Local energies for hard-core bosons on a cube

The bonds ⟨ij⟩ are 1–2, 1–4, 1–5, 2–3, 2–6, 3–4, 3–7, 4–8, 5–6, 5–8, 6–7, 7–8. N bosons, at most one to a site, have H = Σ [V nᵢnⱼ − t(bᵢ†bⱼ + bⱼ†bᵢ)]. Enclose the lowest eigenvalue E₀ for
  (a) N = 4; t = 1; V = −4
  (b) N = 4; t = 2; V = 1
  (c) N = 4; t = 1; V = 1

Bounds are rounded outwards (lower ones down, upper ones up). Percentages come from the rounded numbers as printed.

(a) No off-diagonal element is positive, so by Perron–Frobenius some ground state is nonnegative and has every symmetry. Up to the site permutations (1 2 3 7 8 5)(4 6), (1 3)(5 7) and (1 6)(4 7), the amplitudes (with their weights) are ψ₁ on 11110000 (6), ψ₂ on 11101000 (24), ψ₃ on 11100100 (8), ψ₄ on 11100001 (24), ψ₅ on 11000011 (6), ψ₆ on 10100101 (2). The weight w counts the configurations that share an amplitude. H is symmetric for the squared norm Σ wψ², and ⟨H⟩ = Σ wψ(Hψ)/Σ wψ². On the amplitudes, H acts as
  (Hψ)₁ = −16ψ₁ − 4ψ₄
  (Hψ)₂ = −12ψ₂ − 2ψ₃ − 4ψ₄
  (Hψ)₃ = −6ψ₂ − 12ψ₃
  (Hψ)₄ = −ψ₁ − 4ψ₂ − 8ψ₄ − 2ψ₅ − ψ₆
  (Hψ)₅ = −8ψ₄ − 8ψ₅
  (Hψ)₆ = −12ψ₄
The row sums are −20, −18, −18, −16, −16, −12, so E₀ ≥ −20 (Gershgorin).

For any positive ψ, the lowest level is a weighted average of the entry-by-entry ratios Hψ/ψ, as the overlap of ψ with that nonnegative ground state shows. So the least ratio is a lower bound (Barta), while ⟨H⟩ is an upper bound. ψ = (2, 1, 1, 1, 1, 1) gives Hψ = (−36, −18, −18, −17, −16, −12), with ratios −18, −18, −18, −17, −16, −12. The least gives E₀ ≥ −18, and ⟨H⟩ = (−432 − 432 − 144 − 408 − 96 − 24)/(24 + 24 + 8 + 24 + 6 + 2) = −192/11 ≤ −17.4545.

ψ = (14, 7, 8, 6, 5, 5) gives Hψ = (−248, −124, −138, −105, −88, −72), with ratios of about −17.71, −17.71, −17.25, −17.5, −17.6, −14.4. The least gives E₀ ≥ −124/7 ≥ −17.7143, and ⟨H⟩ = (−20832 − 20832 − 8832 − 15120 − 2640 − 720)/(1176 + 1176 + 512 + 864 + 150 + 50) = −8622/491 ≤ −17.5600.

ψ = (30, 14, 15, 12, 10, 9) gives Hψ = (−528, −246, −264, −211, −176, −144), with ratios of about −17.6, −17.57, −17.6, −17.58, −17.6, −16. The least gives E₀ ≥ −88/5 = −17.6, and ⟨H⟩ = (−95040 − 82656 − 31680 − 60768 − 10560 − 2592)/(5400 + 4704 + 1800 + 3456 + 600 + 162) ≤ −17.5720.

Hence −17.6 ≤ E₀ ≤ −17.5720, a gap of 1.8% of the trial energy's depth below the best unsymmetrized configuration (at −16). Numerically (uncertified) E₀ ≈ −17.5736, so the lower bound has 94% of the slack.

(b) Now
  (Hψ)₁ = 4ψ₁ − 8ψ₄
  (Hψ)₂ = 3ψ₂ − 4ψ₃ − 8ψ₄
  (Hψ)₃ = −12ψ₂ + 3ψ₃
  (Hψ)₄ = −2ψ₁ − 8ψ₂ + 2ψ₄ − 4ψ₅ − 2ψ₆
  (Hψ)₅ = −16ψ₄ + 2ψ₅
  (Hψ)₆ = −24ψ₄
The row sums are −4, −9, −9, −14, −14, −24, so E₀ ≥ −24.

ψ = (2, 2, 2, 3, 3, 6) gives Hψ = (−16, −26, −18, −38, −42, −72), with ratios of about −8, −13, −9, −12.67, −14, −12. The least gives E₀ ≥ −14, and ⟨H⟩ = (−192 − 1248 − 288 − 2736 − 756 − 864)/(24 + 96 + 32 + 216 + 54 + 72) = −234/19 ≤ −12.3157.

ψ = (5, 6, 5, 9, 10, 17) gives Hψ = (−52, −74, −57, −114, −124, −216), with ratios of about −10.4, −12.33, −11.4, −12.67, −12.4, −12.71. The least gives E₀ ≥ −216/17 ≥ −12.7059, and ⟨H⟩ = (−1560 − 10656 − 2280 − 24624 − 7440 − 7344)/(150 + 864 + 200 + 1944 + 600 + 578) = −3369/271 ≤ −12.4317.

ψ = (18, 24, 19, 37, 41, 72) gives Hψ = (−224, −300, −231, −462, −510, −888), with ratios of about −12.44, −12.5, −12.16, −12.49, −12.44, −12.33. The least gives E₀ ≥ −25/2 = −12.5, and ⟨H⟩ = (−24192 − 172800 − 35112 − 410256 − 125460 − 127872)/(1944 + 13824 + 2888 + 32856 + 10086 + 10368) ≤ −12.4460.

Hence −12.5 ≤ E₀ ≤ −12.4460, a gap of 0.43% of the trial energy's depth below the best unsymmetrized configuration (at 0). Numerically E₀ ≈ −12.4464, so the lower bound has over 99% of the slack.

(c) Now
  (Hψ)₁ = 4ψ₁ − 4ψ₄
  (Hψ)₂ = 3ψ₂ − 2ψ₃ − 4ψ₄
  (Hψ)₃ = −6ψ₂ + 3ψ₃
  (Hψ)₄ = −ψ₁ − 4ψ₂ + 2ψ₄ − 2ψ₅ − ψ₆
  (Hψ)₅ = −8ψ₄ + 2ψ₅
  (Hψ)₆ = −12ψ₄
The row sums are 0, −3, −3, −6, −6, −12, so E₀ ≥ −12.

ψ = (2, 2, 2, 3, 3, 6) gives Hψ = (−4, −10, −6, −16, −18, −36), with ratios of about −2, −5, −3, −5.33, −6, −6. The least gives E₀ ≥ −6, and ⟨H⟩ = (−48 − 480 − 96 − 1152 − 324 − 432)/(24 + 96 + 32 + 216 + 54 + 72) = −1266/247 ≤ −5.1255.

ψ = (3, 4, 3, 7, 8, 16) gives Hψ = (−16, −22, −15, −37, −40, −84), with ratios of about −5.33, −5.5, −5, −5.29, −5, −5.25. The least gives E₀ ≥ −11/2 = −5.5, and ⟨H⟩ = (−288 − 2112 − 360 − 6216 − 1920 − 2688)/(54 + 384 + 72 + 1176 + 384 + 512) = −6792/1291 ≤ −5.2610.

ψ = (17, 23, 17, 39, 43, 89) gives Hψ = (−88, −121, −87, −206, −226, −468), with ratios of about −5.18, −5.26, −5.12, −5.28, −5.26, −5.26. The least gives E₀ ≥ −206/39 ≥ −5.2821, and ⟨H⟩ = (−8976 − 66792 − 11832 − 192816 − 58308 − 83304)/(1734 + 12696 + 2312 + 36504 + 11094 + 15842) ≤ −5.2633.

Hence −5.2821 ≤ E₀ ≤ −5.2633, a gap of 0.36% of the trial energy's depth below the best unsymmetrized configuration (at 0). Numerically E₀ ≈ −5.2635, so the lower bound has 99% of the slack.